Ground state of 24 particles with the Coulomb repulsion 1/r in a 2D Mexican-hat trap

24 identical classical particles move in 2 dimensions, each with the energy U = ρ⁴/4 − ρ²/2 at distance ρ from the centre. Each of the 276 pairs adds v = 1/r, with r the straight-line distance. Enclose the lowest energy E₀ over all configurations.

Bounds, including the cost of any other n, are rounded outwards (lower ones down, upper ones up). Gaps come from the printed bounds.

The tangent in r² at r = 2.39 gives v ≥ 0.62761 − 0.036625r² (rounded outwards). As Σ_pairs r² ≤ 24 Σρ², each particle is left with U − 0.879ρ² ≥ −1.9017, and E₀ ≥ 127.5. A regular 24-gon at ρ = 1.79 has the distances 0.467, 0.927, 1.37, 1.79, 2.179, 2.531, 2.84, 3.1, 3.307, 3.458, 3.549, 3.58. Unrounded, they give v = 2.14, 1.08, 0.730, 0.559, 0.459, 0.395, 0.352, 0.323, 0.302, 0.289, 0.282, 0.279, with U = 0.9645, so E₀ ≤ 192.4.

The best of 600 numerical descents (one mirror line), with its particles grouped by ρ, and with distances and energies from the unrounded positions:
particles | ρ | azimuths φ (°) | nearest r | ΣU | Σv within
1 | 0.004 | 108 | 1.199 | −8×10⁻⁶ | 0
8 | 1.2 | 19 64 108 153 198 243 288 334 | 0.76 to 0.79 | −1.6146 | 18.7066
15 | 1.9 to 1.95 | 0 24 48 73 96 121 144 169 192 217 241 265 288 312 336 | 0.76 to 0.8 | 23.8120 | 52.6612
Pairs between rows add 6.6693 (1 with 2), 7.7891 (1 with 3), 70.1227 (2 with 3). The total, verified and rounded up, gives E₀ ≤ 178.147.

Let K(x, x′) = Σ_m K_m(ρ, ρ′) cos m(φ − φ′). If each K_m is a positive semidefinite form in a few functions of ρ, then Σ_ij K, with i = j included, is a sum of squares. Subtracting it and sharing the one-body terms among the pairs gives E₀ ≥ 276 min [v − 2K(x, x′) + W(x) + W(x′)] with W = [U − K(x, x)]/23. With functions adapted to the trial configuration above, a semidefinite program picks K at sampled positions, and the minimum is then bounded rigorously on small cells, and far out by the growth of U. Its dual, the relaxed optimum, is a pair distribution that no configuration need have. The table gives its (uncertified) particle count and mean ρ in zones cut midway between the rows above. Gaps are relative to 24a|v′(a)| = 31.1, with a = 0.772 the median nearest distance.
functions for m = 0, 1, … | relaxed optimum | lower bound | gap | seconds
4 2 1 1 1 | 1.15 at 0.42, 0.58 at 1.1, 22.27 at 1.76 | 163.9 | 46% | 4.3
4 3 2 2 2 1 1 1 | 0.76 at 0.54, 3.25 at 0.97, 19.99 at 1.79 | 172.57 | 18% | 4.6
6 4 4 3 3 3 2 2 1 1 1 1 | 0.42 at 0.45, 6.04 at 1.04, 17.54 at 1.87 | 177.05 | 3.5% | 6.9
8 6 6 5 5 4 4 4 3 3 3 2 2 1 1 1 1 | 0.99 at 0.02, 7.61 at 1.19, 15.4 at 1.92 | 178.041 | 0.34% | 13
10 9 8 8 7 7 6 6 5 5 5 4 4 4 3 3 2 2 2 2 1 1 1 | 1 at ≈0, 7.56 at 1.18, 15.44 at 1.92 | 178.065 | 0.26% | 28

A harmonic costs nothing on a thin ring where its own sum vanishes. On the trial's largest row, the unrounded angles give Σ_ij cos m(φ − φ′) = 0.001, 3×10⁻⁶, 3×10⁻⁸, 1×10⁻⁸, 2×10⁻⁶, 0.0005, 0.11, 0.13, 0.0003, 9×10⁻⁷, 4×10⁻⁸, 1×10⁻⁶, 0.0004, 0.27 for m = 1 to 14. Of the best kernel's gap of 0.082 (with shares from unrounded values), 15% is the trial's Σ_ij K, led by m = 0 (9%). Passing from sampled positions to whole cells loses 65%, and the rest is pairs above the minimum.

The number n of particles with ρ < 0.625 is 1 in the trial and 1 in the best kernel's relaxed optimum. Once n is fixed, pairs with two, one or no particles there can have separate minima. For n = 1 a new kernel gives 23 × 0.646868 + 253 × 0.644997 ≥ 178.062. One more kernel is made for n = 0 and one for n = 2 to 24 together (91 s in all), and each n takes the best bound from any kernel, the earlier ones included:
n | E, at least
0 | 178.198
1 | 178.065
2 | 178.303
3 | 178.555
4 to 24 | 178.797
Every ground state thus has n = 1, and any other n costs at least 0.051 more. In all, 178.065 ≤ E₀ ≤ 178.147, a gap of 0.26% against the tangent's 163%.